Two equal rooms joined by three doors

The hard box 0 < x < 28, 0 < y < 11 has a thin hard wall at x = 14, open for 0 < y < 2, 5 < y < 7 and 8 < y < 11. Bound the lowest levels of the continuum −∇².

Bounds, including those on the lowest level's shift, are rounded outwards (lower ones down, upper ones up). Gaps and the shift come from the printed numbers.

Without the wall, the first levels are 905π²/94864 = 0.09416 and 317π²/23716 = 0.1319221. With the doors shut, the first is 317π²/23716 = 0.1319221. At energy E, the mode sin qy with q = mπ/11 has κ = √(q² − E), and with unit value at the wall and zero at both ends, its slope drops there by D = 2κ coth 14κ.

Weinstein's method lowers the levels by relaxing ψ = 0 on the wall to the single condition ∫gψ dy = 0. Take g = 3 on (2, 2.25), 3 on (2.25, 4.75), 12 on (4.75, 5), 11 on (7, 7.25), 5 on (7.25, 7.75) and 9 on (7.75, 8), so that G = ∫g sin qy dy = [3 cos(2q) + 9 cos(19q/4) − 12 cos(5q) + 11 cos(7q) − 6 cos(29q/4) + 4 cos(31q/4) − 9 cos(8q)]/q. At E = 0.128:

m | κ | D | G | G²/D ≤
1 | 0.215483i | −3.4345 | 15.8671 | −73.30
2 | 0.4453 | 0.8906 | 1.344 | 2.03
3 | 0.7785 | 1.557 | −0.104 | 0.01
4 | 1.085 | 2.170 | 0.028 | 0.01
5 | 1.3825 | 2.765 | −8.368 | 25.33
6 | 1.676 | 3.352 | 2.943 | 2.59
7 | 1.967 | 3.934 | 3.773 | 3.62
8 | 2.2566 | 4.513 | −8.415 | 15.70
9 | 2.5454 | 5.091 | 1.052 | 0.22
10 | 2.8335 | 5.667 | 6.055 | 6.47

The later terms add at most 12.52, for a total of at most −4.8. A negative total means that the constraint removes the one level below E, so λ₁ ≥ 0.128. From above, let ψ solve −∇²ψ = Eψ in each room. Across the doors it is piecewise linear, with 0 at the ends and 1 at 1, 1 at 1.5, 3 at 5.5, 3 at 6, 3 at 6.5, 2 at 8.5 and 2 at 9.5. Its transform is F = [sin(q) + 2 sin(3q/2) − 2 sin(2q) − 6 sin(5q) + 6 sin(11q/2) + 6 sin(13q/2) − 6 sin(7q) − 4 sin(8q) + 4 sin(17q/2) + 4/3 sin(19q/2)]/q². At E = 0.13:

m | κ | D | F | F²D ≤
1 | 0.220075i | −7.261 | 6.643 | −320.4
2 | 0.4430 | 0.8860 | −3.600 | 11.5
3 | 0.7772 | 1.554 | 0.539 | 0.5
4 | 1.084 | 2.168 | 0.434 | 0.5
5 | 1.3817 | 2.763 | 5.282 | 77.1
6 | 1.675 | 3.350 | −1.810 | 11.0
7 | 1.9664 | 3.933 | −1.506 | 9.0
8 | 2.256 | 4.512 | 3.5545 | 57.1
9 | 2.545 | 5.090 | 0.088 | 0.1
10 | 2.833 | 5.666 | −1.512 | 13.0

The later terms add at most 27.7, for a total of at most −112.9. This has the sign of ∫|∇ψ|² − Eψ², so λ₁ ≤ 0.13. With several functions of each kind the sums become matrices, whose negative eigenvalues count the levels. The first row below starts afresh, with a constant g on each piece of wall and a single hat function in each door, and later rows subdivide these, most finely near the wall's tips. Levels that the first row already fixes to within 0.05% are left out.

functions g, ψ | λ₁ | λ₃ | λ₅ | λ₁'s gap/shift | time
2, 3 | 0.1275 to 0.1297 | 0.2645 to 0.2736 | 0.3713 to 0.3741 | 65% | 0.1 s
10, 11 | 0.12833 to 0.12876 | 0.2680 to 0.2699 | 0.3724 to 0.3729 | 13% | 0.2 s
20, 22 | 0.12848 to 0.12859 | 0.2686 to 0.2692 | 0.3725 to 0.3727 | 3.2% | 0.3 s
42, 47 | 0.1285270 to 0.1285367 | 0.2688 to 0.2690 | 0.3726 to 0.3727 | 0.29% | 0.6 s

The shift of λ₁ from the shut room is 0.003385 to 0.003396, and the table divides by the first. This shift is also the splitting from the lowest odd state, since that ignores the doors.